Ground-space overlaps and the gap of a qubit chain with a matrix-product ground state

On an infinite chain with the states |0⟩, |1⟩, Ω has amplitudes ⋯A(s₁)A(s₂)⋯, where
A(0) = [[0,1,0], [0,0,−2], [−1,0,0]]
A(1) = [[0,0,1], [1,0,0], [0,1,0]]
In H = Σhᵢ, each h projects 4 adjacent sites on the kernel of their density matrix in Ω. Bound the bulk gap Δ.

All bounds are rounded outwards (lower ones down, upper ones up). Percentages come from the printed bounds.

The entries of A(s₁)A(s₂)A(s₃)A(s₄) give the 4-site states that occur in Ω:
(1,1): −2|0011⟩ + |0101⟩ − |0110⟩ − |1001⟩ + |1010⟩ + 2|1100⟩
(1,2): 2|0000⟩ + |0111⟩ − |1011⟩ − 2|1101⟩ + |1110⟩
(1,3): 2|0001⟩ + 4|0010⟩ − 2|0100⟩ + 2|1000⟩ + |1111⟩
(2,1): 2|0001⟩ − 2|0010⟩ − 4|0100⟩ + 2|1000⟩ + |1111⟩
(2,2): 2|0011⟩ + 4|0101⟩ − 2|0110⟩ − 2|1001⟩ + |1010⟩ − |1100⟩
(2,3): −4|0000⟩ − 2|0111⟩ + |1011⟩ − |1101⟩ − 2|1110⟩
(3,1): −2|0000⟩ − |0111⟩ − 2|1011⟩ + |1101⟩ − |1110⟩
(3,2): 2|0001⟩ − |0010⟩ + |0100⟩ + 2|1000⟩ + |1111⟩
(3,3): −|0011⟩ + |0101⟩ + 2|0110⟩ + 2|1001⟩ + 4|1010⟩ − 2|1100⟩
They span 9 of 16 dimensions. Products of length 4 span all 3×3 matrices and 6 sites have exactly 9 zero-energy states. So on any longer stretch those differ only by their end indices, and Ω is the infinite chain's only one.

Lower bounds. Let εₘ be the least nonzero level of m consecutive terms with open ends. Terms more than 3 apart commute, so their products are ≥ 0, and ‖h‖ ≤ 1. Squaring the block and adding its translates, as Knabe did, then gives Δ ≥ (mεₘ − 3²)/(m − 3), which no length below makes positive. A semidefinite program also finds a γ for which H² − γH splits into positive m-term pieces and positive distant products, so Δ ≥ γ.
m | largest matrix | εₘ ≥ | unknowns in the program | γ | seconds
4 | 43 | 0.1916 | 532 | fails (≈ −0.35) | 0.1
5 | 86 | 0.2146 | 2420 | 0.00385 | 3
6 | 171 | 0.2315 | – | not run | 0.03
7 | 342 | 0.2396 | – | not run | 0.2
8 | 683 | 0.2465 | – | not run | 1

The transfer map E(X) = ΣA(s)XA(s)ᵀ is [[0,1,1], [1,0,4], [1,1,0]] on X₁₁,X₂₂,X₃₃ and [[0,−2,1], [1,0,2], [−1,1,0]] on X₁₂,X₂₃,X₃₁ (likewise transposed). From (x + 1)(x² − x − 5)(x³ + x − 5)² = 0 its top eigenvalue is λ = (1 + √21)/2, with left eigenvector L = diag(1, 1, 1.791) and right R = diag(1, 1.791, 1). The next in modulus is 1.816e^(±0.64πi), so the correlation length is 2.33.

Inner products of n-site ground states are entries of Eⁿ, here block by block:
E²: [[2,1,4], [4,5,1], [1,1,5]]; [[−3,1,−4], [−2,0,1], [1,2,1]]
E³: [[5,6,6], [6,5,24], [6,6,5]]; [[5,2,−1], [−1,5,−2], [1,−1,5]]
They fix δ = ‖G_XY G_YZ − G_XYZ‖, where G projects on the zero-energy states of adjacent stretches X, Y, Z. Following Fannes, Nachtergaele and Werner, cover the chain by blocks XY of m terms, s = |X| = |Z| sites apart. Each is at least εₘ(1 − G), and those projectors add up to an operator with gap at least 1 − 2δ. Averaging over the s placements gives Δ ≥ (s/m)εₘ(1 − 2δ):
4+3+4 sites: δ ≤ 0.467, Δ ≥ (4/4)·0.1916·0.066 ≥ 0.0126
4+4+4 sites: δ ≤ 0.365, Δ ≥ (4/5)·0.2146·0.27 ≥ 0.0463
5+4+5 sites: δ ≤ 0.323, Δ ≥ (5/6)·0.2315·0.354 ≥ 0.0682
5+5+5 sites: δ ≤ 0.2, Δ ≥ (5/7)·0.2396·0.6 ≥ 0.102
6+5+6 sites: δ ≤ 0.187, Δ ≥ (6/8)·0.2465·0.626 ≥ 0.115
Nachtergaele's martingale method instead sorts an excitation by the leftmost site Z at which it leaves the ground space. If YZ has n sites and m terms, X is infinite and δ√n < 1, then Δ ≥ εₘ(1 − δ√n)²/m:
∞+6+1 sites: δ ≤ 0.162, δ√7 ≤ 0.429, Δ ≥ 0.1916·0.571²/4 ≥ 0.0156
∞+7+1 sites: δ ≤ 0.124, δ√8 ≤ 0.351, Δ ≥ 0.2146·0.649²/5 ≥ 0.0180
∞+8+1 sites: δ ≤ 0.0673, δ√9 ≤ 0.202, Δ ≥ 0.2315·0.798²/6 ≥ 0.0245
∞+9+1 sites: δ ≤ 0.0454, δ√10 ≤ 0.144, Δ ≥ 0.2396·0.856²/7 ≥ 0.0250
∞+10+1 sites: δ ≤ 0.0334, δ√11 ≤ 0.111, Δ ≥ 0.2465·0.889²/8 ≥ 0.0243

One site has density matrix [[0.593,0], [0,0.407]]. A single mode Σₓe^(ikx)(Oₓ − ⟨O⟩)Ω is orthogonal to Ω, so Δ is at most its energy f/S, where f and S are the Fourier sums over all x of ⟨O₀†HOₓ⟩ and of the connected Cₓ = ⟨O₀†Oₓ⟩. Cₓ and S come from unrounded values. Leaving out each O that repeats a bound:
O | ⟨O⟩ | C₀, C₁, C₂ | f | k | S | Δ ≤
|0⟩⟨0| | 0.593 | 0.241, −0.0375, 0.0290 | 0.517 + 0.00184 cos k + 0.0627 cos 2k − 0.104 cos 3k | π | 0.494 | 1.39
|0⟩⟨1| | 0 | 0.407, −0.0280, −0.0723 | 0.570 − 0.0120 cos k − 0.0409 cos 2k − 0.00331 cos 3k | 2π/3 | 0.659 | 0.901
|1⟩⟨0| | 0 | 0.593, −0.0280, −0.0723 | 1.067 + 0.001335 cos k − 0.03858 cos 2k + 0.02909 cos 3k | 2π/3 | 0.8448 | 1.32
Optimizing a plane wave of one tensor that replaces the A's on 1, 2, 3, 4, 5, 6 sites (9, 18, 36, 72, 144, 288 parameters, 0.7 s) gives Δ ≤ 0.306, 0.293, 0.286, 0.257, 0.256, 0.255 at k = π.

So 0.115 ≤ Δ ≤ 0.255, a width of 55% of the upper bound. Overlapping blocks reach 45% of the upper bound, and the martingale method 9.8%.